Bounds on the charge gap of an acyclic C₁₂H₁₄ hydrocarbon in the Hubbard model

The molecule is C₁₂H₁₄, with the SMILES C=CC=CC(=C)C(=C)C=CC=C. Its 12 carbons, numbered in that order, have one π orbital each, and the 11 bonds are 1–2–3–4–5–6, 7–8, 9–10–11–12, 5–7 and 7–9. The Hamiltonian is H = −t Σ hᵢⱼ + U Σ nᵢ↑nᵢ↓, where hᵢⱼ = Σσ (c†ᵢσ cⱼσ + h.c.) hops along a bond. Here t = 1 and U = 3, so energies are in units of t.

E(N) is the lowest energy of this finite lattice model with N π electrons and any spin. We bound Δ = E(13) + E(11) − 2E(12), the model's ionization energy less its electron affinity.

Bounds are rounded outwards (lower ones down, upper ones up). Differences and percentages come from the printed numbers.

The Hückel levels are ±2.139, ±1.705, ±1.460, ±1, ±0.490 and ±0.383, so 12 free electrons close a shell below a gap of 0.766. Atom by atom, the frontier orbitals are (0.32, 0.12, −0.27, −0.22, 0.18, 0.48, −0.18, −0.48, 0.22, 0.27, −0.12, −0.32) at −0.383 and (0.32, −0.12, −0.27, 0.22, 0.18, −0.48, 0.18, −0.48, 0.22, −0.27, −0.12, 0.32) at 0.383. The graph is bipartite, so particle–hole symmetry gives E(13) = E(11) + 3.

energy | N = 11 | N = 12 | N = 13 | second difference
free electrons | −13.971 | −14.354 | −13.971 | 0.766
least interaction energy | 0 | 0 | 3 | 3
best determinant found (upper bounds) | −7.246 | −6.486 | −4.246 | 1.480
Lanczos vector (upper bounds) | −8.533 | −7.750 | −5.533 | 1.434

The Lanczos vectors have spins 1/2, 0 and 1/2. To prove Δ > 0, lower bounds on E(11) and E(13) must add up to more than 2×(−7.750) = −15.500. For each N we minimize ⟨H⟩ over moments for which ⟨A†B⟩ is a positive semidefinite matrix and ⟨A†(Σnᵢ − N)⟩ = 0, averaging over the symmetry (1↔12, 2↔11, 3↔10, 4↔9, 5↔7, 6↔8), and verify the dual solution in interval arithmetic. For N = 11 and 13 every multiplet has a member with total Sᶻ = ½, so that is fixed too. Rung 0 draws A and B from 1, cᵢσ, nᵢ, nᵢ↑nᵢ↓, cᵢ↑cᵢ↓ and the spins Sᵢ, and each later rung adds a family, all together with adjoints, spin-rotated images and i ↔ j.

rung | added | most moments | seconds | E(11) ≥ | E(12) ≥ | E(13) ≥ | Δ ≥ | Δ ≤
0 | – | 468 | 1.1 | −13.971 | −14.355 | −10.971 | −9.442 | 14.644
1 | nᵢ↓cᵢ↑ on the 12 atoms | 672 | 1.7 | −9.545 | −8.518 | −6.545 | −0.590 | 2.970
2 | Sᶻᵢcⱼ↑ + S⁻ᵢcⱼ↓ on the 11 bonds | 1348 | 7.2 | −9.051 | −8.072 | −6.051 | 0.398 | 2.078
3 | Sᶻᵢcₖ↑ + S⁻ᵢcₖ↓ on the 12 pairs i, k two bonds apart | 2580 | 35 | −8.893 | −7.897 | −5.893 | 0.714 | 1.728
4 | nᵢcⱼ↑ on the 11 bonds | 3975 | 104 | −8.831 | −7.885 | −5.831 | 0.838 | 1.704

Rung 2 is the first to prove Δ > 0. By the last, 12 electrons are favoured over both 11 and 13 for every chemical potential between −7.750 + 8.831 = 1.081 and −5.831 + 7.750 = 1.919. From rung 4 on, the interaction provably widens the free gap of 0.766. The last brackets on the three energies are 0.298, 0.135 and 0.298 wide, which makes that on Δ 0.866 wide, or 60% of the trial states' |Δ|.

Rung 3 gives these bounds when it is told less about the sector.

rung 3 with | E(11) ≥ | E(12) ≥ | E(13) ≥ | Δ ≥ | Δ ≤
no condition on Sᶻ | −8.928 | −7.897 | −5.928 | 0.644 | 1.728
only ⟨Σnᵢ⟩ = N | −8.928 | −7.897 | −5.928 | 0.644 | 1.728

These are some of the last rung's uncertified moments, with the symmetry-averaged trial states' in brackets.

moment | N = 11 | N = 12 | N = 13
⟨n₁⟩ | 0.937 (0.946) | 1.000 (1.000) | 1.063 (1.054)
⟨n₂⟩ | 0.942 (0.957) | 1.000 (1.000) | 1.058 (1.043)
⟨n₃⟩ | 0.906 (0.910) | 1.000 (1.000) | 1.094 (1.090)
⟨n₄⟩ | 0.905 (0.929) | 1.000 (1.000) | 1.095 (1.071)
⟨n₅⟩ | 0.903 (0.884) | 1.000 (1.000) | 1.097 (1.116)
⟨n₆⟩ | 0.907 (0.875) | 1.000 (1.000) | 1.093 (1.125)
Σ⟨nᵢ↑nᵢ↓⟩ | 1.100 (1.202) | 1.432 (1.474) | 2.100 (2.202)

For other values of U rung 3 gives:

U | E(11) | E(12) | E(13) | Δ ≥ | trial Δ | Δ ≤
1 | [−11.792, −11.711] | [−11.659, −11.630] | [−10.792, −10.711] | 0.676 | 0.838 | 0.896
2 | [−10.140, −9.916] | [−9.536, −9.444] | [−8.140, −7.916] | 0.608 | 1.056 | 1.240
4 | [−7.951, −7.483] | [−6.642, −6.465] | [−3.951, −3.483] | 1.028 | 1.964 | 2.318
8 | [−5.844, −5.212] | [−3.855, −3.703] | [2.156, 2.788] | 3.718 | 4.982 | 5.286
16 | [−4.371, −3.739] | [−2.000, −1.930] | [11.629, 12.261] | 11.118 | 12.382 | 12.522